Moment hierarchy for the spin-1/2 Heisenberg model on a bond-depleted simple cubic lattice, J = (0.2, 0.5, 1, −0.6)

Spins 1/2 sit on an infinite simple cubic lattice with 1/3 of its bonds removed. Its 3D cell has four sites (A1, A2, B1, B2), and B2(0,0,−1) is B2 shifted by (0,0,−1) cells. Each cell's eight bonds form four symmetry classes:
class 1, J₁ = 0.2: A1–B1, A2–B2 (making dimers)
class 2, J₂ = 0.5: A1–B2(0,0,−1), A2–B1(0,1,0) (making dimers)
class 3, J₃ = 1: A1–B1(−1,0,0), A2–B2(1,0,0) (making dimers)
class 4, J₄ = −0.6: A1–A2, A1–A2(0,−1,−1) (making chains)
H = Σ J Sᵢ·Sⱼ counts each bond once, with ħ = 1. Bound the ground-state energy per site, e.

Bounds and proved ranges are rounded outwards (lower ends down, upper ends up), and a tiny safety margin can shift even round values. Gaps and percentages come from the printed numbers.

Let c₁, c₂, c₃, c₄ be the means of ⟨S·S⟩ over each class. Then e = 0.1 c₁ + 0.25 c₂ + 0.5 c₃ − 0.3 c₄. Adding angular momenta shows c₃ ≥ −3/4 on a bond, −c₄ ≥ −1/4 on a bond, c₁ + c₃ ≥ −1 on a two-arm star (A1, B1, B1(−1,0,0)) and c₂ + c₃ ≥ −1 on a two-arm star (A1, B1(−1,0,0), B2(0,0,−1)). Multiplying by 0.15, 0.3, 0.1 and 0.25 and summing gives e ≥ −0.5375.

Any state bounds e from above. These repeat a unit along the given cell vectors, perhaps with commuting or disjoint gates on top, so that interval arithmetic can evaluate them on the infinite lattice.
optimized unit | repeated by | e ≤
four unentangled spins | (1,0,0) (0,1,0) (0,0,1) | −0.2875 + 10⁻⁶
four spins with 8 commuting gates exp(−iθSᶻSᶻ), one a bond, in local axes | (1,0,0) (0,1,0) (0,0,1) | −0.3915
one 16-site cluster | (1,1,−1) (1,0,1) (1,−1,−1) | −0.3946
one 12-site cluster joined by two 4-site gates | (2,0,−1) (1,0,1) (0,1,0) | −0.3973

The matrix ⟨P†Q⟩ over any list of operators is positive semidefinite in every state. A ground state averaged over symmetries keeps its energy, so entries can be equated under translations and 4 point operations, and many vanish or coincide by spin symmetries and time reversal. Optimizing over the remaining entries, or moments, is a semidefinite program, whose dual certificate is verified in interval arithmetic. Lists are centred on A1 and B1, with 1 included, and reach is the sum of an operator's sites' distances from the centre, in bonds. For example, with A1, B1, B2(0,0,−1) as sites 0 to 2, the matrix's real part, summed over components, includes
P \ Q | S₀ | S₁ | S₂ | iS₀×S₁ | iS₀×S₂
S₀ | 3/4 | c₁ | c₂ | −c₁ | −c₂
S₁ | c₁ | 3/4 | ⟨S₁·S₂⟩ | c₁ | 0
S₂ | c₂ | ⟨S₁·S₂⟩ | 3/4 | 0 | c₂
iS₀×S₁ | −c₁ | c₁ | 0 | 3/8 − (1/2)c₁ | (1/2)⟨S₁·S₂⟩
iS₀×S₂ | −c₂ | 0 | c₂ | (1/2)⟨S₁·S₂⟩ | 3/8 − (1/2)c₂

rung | operators added (how many at each centre) | moments | e ≥ | relative gap to −0.3973 | uncertified c₁, c₂, c₃, c₄ | seconds
1 | Sᵢ to reach 1 (6+4) | 14 | −0.8626 | 117% | −0.75, −0.75, −0.75, 0.75 | <0.1
2 | Sᵢ to reach 2 (20+16) | 73 | −0.8626 | 117% | −0.75, −0.75, −0.75, 0.75 | <0.1
3 | Sᵢ·Sⱼ on bonds to reach 3 (19+15) | 173 | −0.5331 | 34% | −0.35, −0.49, −0.60, 0.25 | <0.1
4 | Sᵢ×Sⱼ on bonds to reach 3 (19+15) | 373 | −0.4328 | 8.9% | −0.18, −0.29, −0.58, 0.17 | <0.1
5 | rank-2 SᵢSⱼ on bonds to reach 3 (19+15) | 373 | −0.4328 | 8.9% | −0.18, −0.29, −0.58, 0.17 | <0.1
6 | products of spins two steps apart to reach 2 (72+45) | 1141 | −0.4286 | 7.9% | −0.15, −0.27, −0.60, 0.15 | 0.6
7 | three-spin products to reach 3 (96+60) | 1141 | −0.4258 | 7.2% | −0.15, −0.24, −0.61, 0.15 | 0.9
8 | Sᵢ to reach 3 (53+45); Sᵢ×Sⱼ on bonds to reach 5 (63+51) | 4036 | −0.4172 | 5.0% | −0.14, −0.23, −0.61, 0.14 | 27
Rank 2 is the symmetric traceless part of the tensor product, and pairs two steps apart get all three products. Three-spin products live on connected triples, as Sᵢ(Sⱼ·Sₖ) and Sᵢ·(Sⱼ×Sₖ). The levels of a two-arm star require c₂ + c₃ ≥ −1, but rungs 1, 2 and 3 have −1.50, −1.50 and −1.09. Rung 4 has −0.87.

Starting from rung 7's −0.4258, each group of operators is either dropped or extended by one shell, and the extensions' gains were used to choose rung 8:
operators | e ≥ if dropped | next reach (how many) | moments | e ≥ if extended
Sᵢ | −0.4269 | 3 (53+45) | 2364 | −0.4200
Sᵢ·Sⱼ on bonds | −0.4258 | 5 (63+51) | 1983 | −0.4251
Sᵢ×Sⱼ on bonds | −0.4271 | 5 (63+51) | 2813 | −0.4201
rank-2 SᵢSⱼ on bonds | −0.4258 | not run | – | –
products of spins two steps apart | −0.4268 | not run | – | –
three-spin products | −0.4286 | not run | – | –
Dropping three-spin products costs most, 0.0028 or 9.8% of that rung's gap. Adding Sᵢ·Sⱼ on bonds gained 0.3295 at first, but none of that is lost by dropping them now.

Rung 8 raises the −0.5375 worked out above to −0.4172, with a separate certificate that isn't printed. So −0.4172 ≤ e ≤ −0.3973, which is 0.1098 to 0.1297 below the unentangled state's −0.2875. Quantum Monte Carlo on 1152 sites at temperature 1/40 gives an uncertified −0.4070 ± 0.0001, 51% of the way from the lower bound to the upper. Minimizing and maximizing a mean under rung 7 and e ≤ −0.3973 bounds it too.
symmetry-averaged mean | rung 8, uncertified | best trial state | proved range
c₁ | −0.136 | −0.093 | −0.361 to 0.135
c₂ | −0.231 | −0.203 | −0.463 to −0.015
c₃ | −0.608 | −0.614 | not run
c₄ | 0.140 | 0.101 | 0.006 to 0.233
S·S on A1–B2 (2 steps) | −0.104 | not run | −0.299 to 0.170
S·S on A1–A1(1,0,0) (2 steps) | 0.114 | not run | −0.170 to 0.237
S·S on A1–B2(1,0,−1) (3 steps) | −0.101 | not run | −0.358 to 0.226
S·S on A1–A1(0,1,0) (3 steps) | 0.103 | not run | not run
S·S on A1–B1(−1,1,0) (4 steps) | −0.106 | not run | not run

At other values of J₂, rung 7 and a state with commuting gates, its repeating unit and angles chosen afresh for each row, give these bounds, beside the rung's uncertified means:
J₂ | e ≥ | e ≤ | relative gap | c₁ | c₂ | c₃ | c₄ | S·S on A1–B2
−0.1 | −0.3951 | −0.3749 | 5.4% | −0.08 | 0.05 | −0.70 | 0.11 | −0.06
0.1 | −0.3953 | −0.3749 | 5.4% | −0.08 | −0.06 | −0.70 | 0.11 | −0.06
0.3 | −0.4060 | −0.3778 | 7.5% | −0.12 | −0.15 | −0.66 | 0.13 | −0.10
0.7 | −0.4547 | −0.4148 | 9.6% | −0.17 | −0.33 | −0.54 | 0.17 | −0.17
0.9 | −0.4918 | −0.4466 | 10% | −0.17 | −0.41 | −0.48 | 0.17 | −0.19
1.3 | −0.5870 | −0.5331 | 10% | −0.15 | −0.54 | −0.35 | 0.16 | −0.18